One electron on the bare nuclei of H₄N₂O₂S (SMILES NS(N)(=O)=O)

The 9 nuclei of H₄N₂O₂S are fixed by this idealized Z-matrix, in bohr and degrees:
N1
S2 N1 3.15
N3 S2 3.15 N1 98
O4 S2 2.7 N1 109 N3 −113
O5 S2 2.7 N1 106.5 N3 110
H6 N1 1.9 S2 110.5 N3 −84
H7 N1 1.95 S2 109.5 N3 153
H8 N3 1.9 S2 110.5 N1 84
H9 N3 1.95 S2 109.5 N1 −153
One nonrelativistic electron in ℝ³ has H = −½Δ − Σ Zᵢ/rᵢ in atomic units. We enclose the deepest levels of this ion, H₄N₂O₂S⁴⁹⁺.

Bounds are rounded outwards (lower ones down, upper ones up). Percentages come from the printed numbers.

Near a nucleus Z, the other 8 attract by Φ + U₁ + U₂ + …, where the multipole Uₗ has the angular mean square (Mₗrˡ)²/(2l+1), so M₁ is the field. Its 1s level should be near e = −Z²/2 − Φ. Distances are shown rounded, but all sums use them unrounded.
S2: Φ = 2×7/3.15 + 2×8/2.7 + 2×1/4.21 + 2×1/4.22 ≈ 11.319, so e ≈ −139.319. The fields, 1.1 from O4, 1.1 from O5, 0.71 from N1, 0.71 from N3 and 4 more, combine to M₁ = 0.060; M₂ = 0.320 and M₃ = 0.332.

Cutting space into disjoint balls and their exterior, with Neumann conditions, lowers every level. For a nucleus alone in a ball of radius d, the slopes of hydrogen's regular s and p solutions at Zd give floors, in units of Z²: S (d = 0.8) has its first two levels above −0.501×256 and −0.129×256; O (d = 0.6) has no level under −0.509×64; N (d = 0.7) has no level under −0.508×49; H (d = 0.5) has no level under −3.056. In S2's ball the others attract by at most Σ Z/(distance − 0.8) ≈ 2×7/2.35 + 2×8/1.9 + 2×1/3.41 + 2×1/3.42, which rounds up to 15.6. The exterior's potential is harmonic, so it is lowest on some ball's surface. For each ball, here are that attraction, the floors under its first two levels, and the floor under the potential on its surface.
ball | others | first | second | surface
N1, N3 | 14.3 | −39.2 | – | −24.3
S2 | 15.6 | −143.9 | −48.7 | −35.6
O4 | 13.7 | −46.3 | – | −27.1
O5 | 13.9 | −46.5 | – | −27.3
H6 (the worst H) | 14.7 | −17.8 | – | −16.7
So at most one level lies under ρ = −48.7, set by S2's second level, and the ground energy is at least −143.9, against −1250 for the united atom. The balls tried give no ρ a full hartree above the 1s levels of N and O, so those aren't enclosed.

With that count, Temple's lower bound lies about σ²/(−48.7 − e) under the energy of a trial function with variance σ². A plain 1s has σ² ≈ M₁²/Z² + 9M₂²/2Z⁴ + 45M₃²/Z⁶. The factor 1 + Σ Uₗ(1/(lZ²) + r/((l+1)Z)), over l ≤ L, cancels those multipoles and gains about 9M₁²/4Z⁴ + 15M₂²/2Z⁶ + 525M₃²/8Z⁸.
S2: σ² ≈ 0.060²/256 + 0.320²/14564 + 0.332²/372827 ≈ 2.1×10⁻⁵, and with every remainder bounded it is at most 2.2×10⁻⁵, costing 2.2×10⁻⁵/90.6 = 2.4×10⁻⁷. Polarizing gains 1.2×10⁻⁷ + 4.6×10⁻⁸ + 1.7×10⁻⁹, and leaves σ² ≤ 7.4×10⁻⁶, 3.0×10⁻⁷, 1.2×10⁻⁹ for L = 1, 2, 3.

Temple's and Ritz's bounds take 90 ms of interval arithmetic. The table has the level's enclosure without polarization, its widths before rounding as L grows, and the best enclosure.
level | near | L=0 | widths at L=1, 2, 3 | best | width/Φ
1 | S2 | [−139.31912693, −139.31912668] | 8×10⁻⁸, 3×10⁻⁹, 2×10⁻¹¹ | [−139.319126859, −139.319126858] | 9×10⁻⁹%

To more digits S2's e is in [−139.3191267, −139.3191266], so level 1 lies between 1.58×10⁻⁷ and 2.59×10⁻⁷ below it. The balls' −143.9 was 3.3% too low.